Delsarte–Yudin bounds for 11 particles on the sphere S⁸ with the logarithmic repulsion −ln r

N = 11 classical particles lie on the unit sphere in ℝ⁹, and r is the chord between two. The energy E sums −ln r over all 55 pairs, and E₀ is its minimum.

Bounds are rounded outwards (lower ones down, upper ones up). Gaps come from the printed bounds.

With t = x·y = 1 − r²/2, a pair has f(t) = −½ ln(2 − 2t). The zonal polynomials of S⁸ are P₁ = t, P₂ = (9t² − 1)/8, P₃ = (11t³ − 3t)/8, P₄ = (143t⁴ − 66t² + 3)/80, … By the addition theorem, each structure factor S_k = 1 + (2/11) Σ_pairs P_k(t) is a sum of squares. For h = Σ c_k P_k,
E = 60.5 c₀ − 5.5 h(1) + Σ_pairs (f − h) + 5.5 Σ_(k≥1) c_k S_k,
so E₀ ≥ 60.5 c₀ − 5.5 h(1) if h ≤ f and c₁, c₂, … ≥ 0.

Where should h touch f? The uniform moments are ⟨t^j⟩ = 0, 1/9, 0, … If S₁ to S_m vanished, a particle's 10 partners would have Σ t^j = 11⟨t^j⟩ − 1 = −1, 2/9, −1, … up to j = m. Rule m, the Gauss or Radau quadrature for these sums, puts w partners at each root t of a polynomial. As f's derivatives are nonnegative, its Hermite interpolant there is an h ≤ f. Each has c_k ≥ 0, and proves E₀ ≥ 5.5 Σ w f. The last column is the rule's own 1 + Σ w P_(m+1)(t), which no real configuration can make negative. All entries are calculated from the unrounded t and w.
m | polynomial | t (w) | f(t) | lower bound | S_(m+1)
1 | 10t + 1 | −1/10 (10) | −0.3942 | −21.683 | −0.14
2 | (t + 1)(81t + 7) | −1 (0.15), −0.086 (9.85) | −0.6931, −0.3880 | −21.5905 | 1.2
At m = 3, 9t² + 72t + 7 has a root outside (−1, 1). Rule 2 has S₄ = 1.5, S₅ = 0.70, S₆ = 1.0, S₇ = 0.93, S₈ = 1.2, and nothing negative up to k = 14, so by duality those degrees add nothing.

For an explicit h of degree 2, round the nodes to −1, −0.1, −0.1 (doubled where h is tangent). Calculated unrounded and shown to 6 decimals, f's divided differences are
order 0: −0.693147, −0.394229, −0.394229
order 1: 0.332132, 0.454545
order 2: 0.136015
h = −0.693147 + 0.332132(t + 1) + 0.136015(t + 1)(t + 0.1)
= −0.347414 + 0.481749t + 0.136015t²
= −0.332301 + 0.481749 P₁ + 0.120903 P₂.
Here f − h = (t + 1)(t + 0.1)² f⁽³⁾(ξ)/6 ≥ 0, h(1) = 0.27035 and E₀ ≥ −21.592.

The best of 1000 numerical descents has, numerically, 2 kinds of site (6 + 5). Its pairs lie at t = −1/4 (×10), −1/5 (×15), 0 (×30), where f = −0.4581, −0.4377, −0.3466. Its verified energy gives −21.5905 ≤ E₀ ≤ −21.5446. Random positions average −17.236, so the correlation energy (the amount that the upper bound saves) is 4.309. Relative to the correlation energy, the gap is 3.2% at degree 1 and 1.1% at 2.

Of the remaining gap of 0.0459, Σ (f − h) supplies 99.2% (all shares are uncertified, and from unrounded values). Here the trial's pairs are assigned to the relaxed optimum's nearest shell in t:
r | partners, relaxed | partners, trial | share of gap
1.474 | 9.85 | 10 | 99.2%
2.000 | 0.15 | 0 | 0%
The S_k supply 0.8%. Forbidding P_k at degree 2 adds the last column to the relative gap. A 0 means zero within the solvers' tolerance.
k | c_k | relaxed S_k | trial S_k | share of gap | loss
1 | 0.484 | 0 | 0 | 0% | 384%
2 | 0.123 | 0 | 0.00057 | 0.8% | 2.1%

No slack term can exceed the gap, so a ground state has every r ≥ 1.07 (by interval bounds on the last f − h; the trial's least is 1.414) and S₁ ≤ 0.0459/(5.5c₁) ≤ 0.018, or |Σx| ≤ 0.45.